Temple's inequality for the quantum dimer model on a graph of twelve sites and 15 bonds

The bonds ⟨ij⟩ are 1–2, 1–3, 2–4, 3–4, 3–5, 4–6, 4–7, 5–7, 5–8, 6–9, 7–9, 7–10, 8–10, 10–11, 11–12. The states are the coverings of all sites by disjoint bonds. Each way of re-pairing two dimers has amplitude −t, and adds v to the energy of the covering that allows it. Enclose the lowest eigenvalue E₀ for
  (a) t = 2; v = 3
  (b) t = 3; v = 1
  (c) t = 1; v = −3

Bounds on energies and overlaps are rounded outwards (lower ones down, upper ones up). Percentages come from the rounded numbers as printed.

(a) No off-diagonal element is positive, so by Perron–Frobenius some ground state is nonnegative and has every symmetry. The amplitudes are ψ₁ on [1–2 3–4 5–7 6–9 8–10 11–12], ψ₂ on [1–2 3–4 5–8 6–9 7–10 11–12], ψ₃ on [1–2 3–5 4–6 7–9 8–10 11–12], ψ₄ on [1–2 3–5 4–7 6–9 8–10 11–12], ψ₅ on [1–3 2–4 5–7 6–9 8–10 11–12], ψ₆ on [1–3 2–4 5–8 6–9 7–10 11–12]. On the amplitudes, H acts as
  (Hψ)₁ = 9ψ₁ − 2ψ₂ − 2ψ₄ − 2ψ₅
  (Hψ)₂ = −2ψ₁ + 6ψ₂ − 2ψ₆
  (Hψ)₃ = 3ψ₃ − 2ψ₄
  (Hψ)₄ = −2ψ₁ − 2ψ₃ + 6ψ₄
  (Hψ)₅ = −2ψ₁ + 6ψ₅ − 2ψ₆
  (Hψ)₆ = −2ψ₂ − 2ψ₅ + 6ψ₆

Delete row and column 4. What is left maps (1, 1, 1, 1, 1) to (5, 2, 3, 2, 2), so none of its levels is below the smallest entry-by-entry ratio of the second vector to the first (Barta). By interlacing, the second level of these equations is at least β = 2. Then ⟨(H − E₀)(H − β)⟩ ≥ 0 gives E₀ ≥ ⟨H⟩ − σ²/(β − ⟨H⟩), for a state of variance σ² with ⟨H⟩ < β (Temple), while E₀ ≤ ⟨H⟩.

ψ = (1, 1, 3, 2, 1, 1) has Hψ = (1, 2, 5, 4, 2, 2), and
  ⟨ψ|ψ⟩ = 1 + 1 + 9 + 4 + 1 + 1 = 17
  ⟨ψ|Hψ⟩ = 1 + 2 + 15 + 8 + 2 + 2 = 30
  ⟨Hψ|Hψ⟩ = 1 + 4 + 25 + 16 + 4 + 4 = 54
So ⟨H⟩ = 30/17 ≤ 1.7648 and σ² = 54/17 − (30/17)² ≈ 0.0623. In terms of the three sums, Temple's bound is (β⟨ψ|Hψ⟩ − ⟨Hψ|Hψ⟩)/(β⟨ψ|ψ⟩ − ⟨ψ|Hψ⟩), so E₀ ≥ [2·30 − 54]/[2·17 − 30] = 3/2 = 1.5.

ψ = (5, 4, 16, 10, 4, 4) has Hψ = (9, 6, 28, 18, 6, 8), and
  ⟨ψ|ψ⟩ = 25 + 16 + 256 + 100 + 16 + 16 = 429
  ⟨ψ|Hψ⟩ = 45 + 24 + 448 + 180 + 24 + 32 = 753
  ⟨Hψ|Hψ⟩ = 81 + 36 + 784 + 324 + 36 + 64 = 1325
So ⟨H⟩ = 753/429 = 251/143 ≤ 1.7553 and σ² = 1325/429 − (753/429)² ≈ 0.0077. Then E₀ ≥ [2·753 − 1325]/[2·429 − 753] = 181/105 ≥ 1.7238. This state's squared overlap with the ground state is at least (β − ⟨H⟩)/(β − E₀) (Eckart), and so by the lower bound at least 0.885.

Hence 1.7238 ≤ E₀ ≤ 1.7553, a gap of 2.5% of the trial energy's depth below the best unsymmetrized configuration (at 3). Numerically (uncertified) E₀ ≈ 1.7538, so the lower bound has 95% of the slack.

(b) Now
  (Hψ)₁ = 3ψ₁ − 3ψ₂ − 3ψ₄ − 3ψ₅
  (Hψ)₂ = −3ψ₁ + 2ψ₂ − 3ψ₆
  (Hψ)₃ = ψ₃ − 3ψ₄
  (Hψ)₄ = −3ψ₁ − 3ψ₃ + 2ψ₄
  (Hψ)₅ = −3ψ₁ + 2ψ₅ − 3ψ₆
  (Hψ)₆ = −3ψ₂ − 3ψ₅ + 2ψ₆

Delete row and column 1. What is left maps (2, 1, 1, 2, 3) to (−5, −2, −1, −5, −6), so β = −5/2.

ψ = (3, 3, 1, 2, 3, 3) has Hψ = (−15, −12, −5, −8, −12, −12), and
  ⟨ψ|ψ⟩ = 9 + 9 + 1 + 4 + 9 + 9 = 41
  ⟨ψ|Hψ⟩ = −45 − 36 − 5 − 16 − 36 − 36 = −174
  ⟨Hψ|Hψ⟩ = 225 + 144 + 25 + 64 + 144 + 144 = 746
So ⟨H⟩ = −174/41 ≤ −4.2439 and σ² = 746/41 − (174/41)² ≈ 0.1844. Then E₀ ≥ [−(5/2)·(−174) − 746]/[−(5/2)·41 + 174] = −622/143 ≥ −4.3497.

ψ = (16, 14, 6, 10, 14, 13) has Hψ = (−66, −59, −24, −46, −59, −58), and
  ⟨ψ|ψ⟩ = 256 + 196 + 36 + 100 + 196 + 169 = 953
  ⟨ψ|Hψ⟩ = −1056 − 826 − 144 − 460 − 826 − 754 = −4066
  ⟨Hψ|Hψ⟩ = 4356 + 3481 + 576 + 2116 + 3481 + 3364 = 17374
So ⟨H⟩ = −4066/953 ≤ −4.2665 and σ² = 17374/953 − (4066/953)² ≈ 0.0276. Then E₀ ≥ [−(5/2)·(−4066) − 17374]/[−(5/2)·953 + 4066] ≥ −4.2822. This state's squared overlap with the ground state is at least 0.991.

Hence −4.2822 ≤ E₀ ≤ −4.2665, a gap of 0.30% of the trial energy's depth below the best unsymmetrized configuration (at 1). Numerically E₀ ≈ −4.2695, so the lower bound has 81% of the slack.

(c) Now
  (Hψ)₁ = −9ψ₁ − ψ₂ − ψ₄ − ψ₅
  (Hψ)₂ = −ψ₁ − 6ψ₂ − ψ₆
  (Hψ)₃ = −3ψ₃ − ψ₄
  (Hψ)₄ = −ψ₁ − ψ₃ − 6ψ₄
  (Hψ)₅ = −ψ₁ − 6ψ₅ − ψ₆
  (Hψ)₆ = −ψ₂ − ψ₅ − 6ψ₆

Delete row and column 1. What is left maps (2, 1, 1, 2, 3) to (−15, −4, −7, −15, −22), so β = −15/2.

ψ = (4, 1, 0, 1, 1, 1) has Hψ = (−39, −11, −1, −10, −11, −8), and
  ⟨ψ|ψ⟩ = 16 + 1 + 1 + 1 + 1 = 20
  ⟨ψ|Hψ⟩ = −156 − 11 − 10 − 11 − 8 = −196
  ⟨Hψ|Hψ⟩ = 1521 + 121 + 1 + 100 + 121 + 64 = 1928
So ⟨H⟩ = −196/20 = −49/5 = −9.8 and σ² = 1928/20 − (196/20)² = 0.36. Then E₀ ≥ [−(15/2)·(−196) − 1928]/[−(15/2)·20 + 196] = −229/23 ≥ −9.9566.

ψ = (14, 4, 1, 4, 4, 2) has Hψ = (−138, −40, −7, −39, −40, −20), and
  ⟨ψ|ψ⟩ = 196 + 16 + 1 + 16 + 16 + 4 = 249
  ⟨ψ|Hψ⟩ = −1932 − 160 − 7 − 156 − 160 − 40 = −2455
  ⟨Hψ|Hψ⟩ = 19044 + 1600 + 49 + 1521 + 1600 + 400 = 24214
So ⟨H⟩ = −2455/249 ≤ −9.8594 and σ² = 24214/249 − (2455/249)² ≈ 0.0365. Then E₀ ≥ [−(15/2)·(−2455) − 24214]/[−(15/2)·249 + 2455] ≥ −9.8749. This state's squared overlap with the ground state is at least 0.993.

Hence −9.8749 ≤ E₀ ≤ −9.8594, a gap of 1.8% of the trial energy's depth below the best unsymmetrized configuration (at −9). Numerically E₀ ≈ −9.8660, so the lower bound has 57% of the slack.